How much charge puts ClLi¹⁹⁺'s 1sσ level at −200?

An electron in ℝ³ has H = −½Δ − λ(17/r_A + 3/r_B) in atomic units, with A and B fixed 0.25 apart. 1sσ is the lowest level with axial angular momentum 0. We enclose the coupling λ at which its energy is −200.

Bounds are rounded outwards (lower ones down, upper ones up), and the denominator ⟨P·WP⟩ is rounded down. Gaps come from the printed bounds.

Put ξ = (r_A+r_B)/0.25, η = (r_B−r_A)/0.25 and ψ = e^(−2.5ξ)P(ξ,η). Times 2r_Ar_B, the equation becomes LP = λWP, with W = 5ξ + 3.5η ≥ 1.5 and
LP = −(ξ²−1)(P_ξξ − 5P_ξ) − 2ξ(P_ξ − 2.5P) − (1−η²)(P_ηη − 6.25P) + 2ηP_η.
L is symmetric for the weight e^(−5ξ), under which ξ and η are independent, with ⟨ξ⟩ = 6/5, ⟨ξ²⟩ = 37/25, ⟨η²⟩ = 1/3, ⟨η⁴⟩ = 1/5, ⟨η⁶⟩ = 1/7, ⟨η⁸⟩ = 1/9, ⟨η¹⁰⟩ = 1/11 and ⟨η¹²⟩ = 1/13.

λ is the lowest eigenvalue of this problem, and Temple's bound needs a floor ρ under the second. The values of 1/λ are the eigenvalues of the attraction relative to −½Δ + 200. For one charge Z they are (1/20)Z times 1 (once), 1/2, 1/3, …, from hydrogen's levels at m = 0. By Weyl's inequality, the sum's second is at most A's second plus B's first. So 1/λ₂ ≤ (17/20)(1/2) + (3/20)(1), and ρ = 40/23 will do. Adding the two top ones already gives λ ≥ 1.

L acts as
L(1) = 6.25 + 5ξ − 6.25η²,
L(η) = 8.25η + 5ξη − 6.25η³,
L(η²) = −2 + 12.25η² + 5ξη² − 6.25η⁴,
L(η³) = −6η + 18.25η³ + 5ξη³ − 6.25η⁵,
L(η⁴) = −12η² + 26.25η⁴ + 5ξη⁴ − 6.25η⁶,
so P = 1 + 2η + 3η² + 3η³ + η⁴ has LP = 0.25 + 5ξ − 1.5η + 10ξη + 18.5η² + 15ξη² + 42.25η³ + 15ξη³ + 7.5η⁴ + 5ξη⁴ − 18.75η⁵ − 6.25η⁶ and WP = 5ξ + 3.5η + 10ξη + 7η² + 15ξη² + 10.5η³ + 15ξη³ + 10.5η⁴ + 5ξη⁴ + 3.5η⁵.
Then ⟨P·LP⟩/⟨P·WP⟩ ≈ 111.087/97.7238, the mean, is between 1.1367 and 1.1368, so λ ≤ 1.1368. The residual f = LP − 1.14WP is
0.25 − 0.7ξ − 5.49η − 1.4ξη + 10.52η² − 2.1ξη² + 30.28η³ − 2.1ξη³ − 4.47η⁴ − 0.7ξη⁴ − 22.74η⁵ − 6.25η⁶.
Averaged over η, f² is about 9.513 − 12.71ξ + 5.482ξ², and its exact coefficients give ⟨f²⟩ ≤ 2.38. The variance is at most ⟨f²/W⟩/⟨P·WP⟩, and W ≥ 1.5 puts that under 2.38/(1.5×97.7238) ≤ 0.0163. Temple's bound, mean − variance/(ρ − mean), is λ ≥ 1.1367 − 0.0163/(40/23 − 1.1368) ≥ 1.109.

Goerisch's device recovers what W ≥ 1.5 wastes: for any polynomial w, ⟨f²/W⟩ ≤ 2⟨fw⟩ − ⟨Ww²⟩ + ⟨(f−Ww)²⟩/1.5. From 1.59 at w = 0, the best w of degrees (0,1) in ξ and η gives 1.54 (λ ≥ 1.1105), (1,2) gives 1.42 (λ ≥ 1.1125), (1,4) gives 0.510 (λ ≥ 1.1280), (2,6) gives 0.405 (λ ≥ 1.1298) and (4,8) gives 0.404 (λ ≥ 1.1298).

At w = 0, dropping any term but the 1 from 1 + 2η + 3η² + 3η³ + η⁴ leaves [0.38, 1.23] without 2η, only λ ≤ 1.27 without 3η², [0.25, 1.23] without 3η³ and [0.99, 1.15] without η⁴.

Lehmann's method maximizes Temple's bound over all P of given degrees in ξ and η, still with ρ = 40/23. The small w has the same degrees as P, and the large w, which the gap refers to, one more in ξ and two more in η. Each row raises whichever degree turns out to help more.
degrees | λ ≥ (small w) | λ ≥ (large w) | λ ≤ | gap/λ | time
(0,0) | none | none | 1.695 | – | 1 ms
(0,1) | 0.023 | 0.875 | 1.288 | 36% | 2 ms
(0,2) | 0.977 | 1.081 | 1.166 | 7.5% | 3 ms
(0,3) | 1.102 | 1.122 | 1.140 | 1.6% | 4 ms
(0,4) | 1.1285 | 1.1333 | 1.1361 | 0.25% | 5 ms
(0,5) | 1.13298 | 1.13512 | 1.13573 | 0.054% | 7 ms
(1,5) | 1.13508 | 1.13535 | 1.13555 | 0.018% | 20 ms
(1,6) | 1.135458 | 1.135509 | 1.135528 | 0.0017% | 30 ms
(1,7) | 1.1354793 | 1.1355178 | 1.1355271 | 0.00082% | 40 ms

By scaling, charges 17 and 3 at the distance 0.25λ have the energy (−200)/λ². By the virial theorem, distance times energy falls as they part, so ClLi¹⁹⁺ at 0.25 has 1sσ above (−200)/1.135517 ≥ −176.2.